A characteristic polynomial for the Bose–Hubbard model on a hexagon

The bonds ⟨ij⟩ are 1–2, 1–6, 2–3, 3–4, 4–5, 5–6. N bosons have H = −Σ t(bᵢ†bⱼ + bⱼ†bᵢ) + Σ U nᵢ(nᵢ − 1)/2. Enclose the lowest eigenvalue E₀ for
  (a) N = 2; t = 1; U = 3
  (b) N = 2; t = 3; U = −1
  (c) N = 2; t = 2; U = 1
  (d) N = 2; t = 1; U = 2

Bounds are rounded outwards (lower ones down, upper ones up). Percentages come from the rounded numbers as printed.

(a) Use the symmetric wavefunction ψ of the N positions, labelled by the sites' occupations. A hop from a site with n bosons then carries a factor n. No off-diagonal element is positive, so by Perron–Frobenius some ground state is nonnegative and has every symmetry. Up to the site permutations (1 2 3 4 5 6) and (1 3)(4 6), the amplitudes (with their weights) are ψ₁ on 200000 (6), ψ₂ on 110000 (12), ψ₃ on 101000 (12), ψ₄ on 100100 (6). The weight w counts the configurations that share an amplitude, times N!/Π nᵢ!. H is symmetric for the squared norm Σ wψ², and ⟨H⟩ = Σ wψ(Hψ)/Σ wψ². On the amplitudes, H acts as
  (Hψ)₁ = 3ψ₁ − 4ψ₂
  (Hψ)₂ = −2ψ₁ − 2ψ₃
  (Hψ)₃ = −2ψ₂ − 2ψ₄
  (Hψ)₄ = −4ψ₃
The sums of the principal minors, size by size, are 3; −8 − 4 − 8 = −20; −12 − 24 = −36; 64. So q(x) = det(x − H) = x⁴ − 3x³ − 20x² + 36x + 64.

Expand about a whole number just below the spectrum: q(−4 + u) = u⁴ − 19u³ + 112u² − 204u + 48. The roots u are real because H is Hermitian, and positive because the signs alternate. With cₖ the coefficient of uᵏ, Σ 1/u = −c₁/c₀ and Σ 1/u² = (c₁² − 2c₀c₂)/c₀², and each sum exceeds the term of the lowest root. Σ 1/u = 17/4 gives E₀ ≥ −3.7648 (Newton's step), and Σ 1/u² = (204² − 2·48·112)/48² gives E₀ ≥ −4 + 48/√30864 ≥ −3.7268. The quotient of the sums is a weighted mean of the roots, so E₀ ≤ −4 + 204·48/30864 ≤ −3.6827. The trial state ψ = (4, 7, 9, 10) has Hψ = (−16, −26, −34, −36) and ⟨H⟩ = (−384 − 2184 − 3672 − 2160)/(96 + 588 + 972 + 600) = −175/47 ≤ −3.7234.

Hence −3.7268 ≤ E₀ ≤ −3.7234, a gap of 0.091% of the trial energy's depth below the best unsymmetrized configuration (at 0). Numerically (uncertified) E₀ ≈ −3.72513, so the upper bound has 51% of the slack.

(b) Now
  (Hψ)₁ = −ψ₁ − 12ψ₂
  (Hψ)₂ = −6ψ₁ − 6ψ₃
  (Hψ)₃ = −6ψ₂ − 6ψ₄
  (Hψ)₄ = −12ψ₃
The minors add to −1; −72 − 36 − 72 = −180; 36 + 72 = 108; 5184. So q(x) = x⁴ + x³ − 180x² − 108x + 5184.

Now q(−13 + u) = u⁴ − 51u³ + 795u² − 3709u + 2532. Σ 1/u = 3709/2532 gives E₀ ≥ −12.3174, and Σ 1/u² = (3709² − 2·2532·795)/2532² gives E₀ ≥ −13 + 2532/√9730801 ≥ −12.1884. Their quotient gives E₀ ≤ −13 + 3709·2532/9730801 ≤ −12.0349. The trial state ψ = (1, 1, 1, 1) has Hψ = (−13, −12, −12, −12) and ⟨H⟩ = (−78 − 144 − 144 − 72)/(6 + 12 + 12 + 6) = −73/6 ≤ −12.1666.

Hence −12.1884 ≤ E₀ ≤ −12.1666, a gap of 0.20% of the trial energy's depth below the best unsymmetrized configuration (at −1). Numerically E₀ ≈ −12.1810, so the upper bound has 66% of the slack.

(c) Now
  (Hψ)₁ = ψ₁ − 8ψ₂
  (Hψ)₂ = −4ψ₁ − 4ψ₃
  (Hψ)₃ = −4ψ₂ − 4ψ₄
  (Hψ)₄ = −8ψ₃
The minors add to 1; −32 − 16 − 32 = −80; −16 − 32 = −48; 1024. So q(x) = x⁴ − x³ − 80x² + 48x + 1024.

Now q(−8 + u) = u⁴ − 33u³ + 328u² − 912u + 128. Σ 1/u = 57/8 gives E₀ ≥ −7.8597, and Σ 1/u² = (912² − 2·128·328)/128² gives E₀ ≥ −8 + 128/√747776 ≥ −7.8520. Their quotient gives E₀ ≤ −8 + 912·128/747776 ≤ −7.8438. The trial state ψ = (7, 8, 8, 8) has Hψ = (−57, −60, −64, −64) and ⟨H⟩ = (−2394 − 5760 − 6144 − 3072)/(294 + 768 + 768 + 384) = −965/123 ≤ −7.8455.

Hence −7.8520 ≤ E₀ ≤ −7.8455, a gap of 0.083% of the trial energy's depth below the best unsymmetrized configuration (at 0). Numerically E₀ ≈ −7.85188, so the upper bound has 98% of the slack.

(d) Now
  (Hψ)₁ = 2ψ₁ − 4ψ₂
  (Hψ)₂ = −2ψ₁ − 2ψ₃
  (Hψ)₃ = −2ψ₂ − 2ψ₄
  (Hψ)₄ = −4ψ₃
The minors add to 2; −8 − 4 − 8 = −20; −8 − 16 = −24; 64. So q(x) = x⁴ − 2x³ − 20x² + 24x + 64.

Now q(−4 + u) = u⁴ − 18u³ + 100u² − 168u + 32. Σ 1/u = 21/4 gives E₀ ≥ −3.8096, and Σ 1/u² = (168² − 2·32·100)/32² gives E₀ ≥ −4 + 32/√21824 ≥ −3.7834. Their quotient gives E₀ ≤ −4 + 168·32/21824 ≤ −3.7536. The trial state ψ = (4, 6, 7, 7) has Hψ = (−16, −22, −26, −28) and ⟨H⟩ = (−384 − 1584 − 2184 − 1176)/(96 + 432 + 588 + 294) = −888/235 ≤ −3.7787.

Hence −3.7834 ≤ E₀ ≤ −3.7787, a gap of 0.12% of the trial energy's depth below the best unsymmetrized configuration (at 0). Numerically E₀ ≈ −3.78244, so the upper bound has 80% of the slack.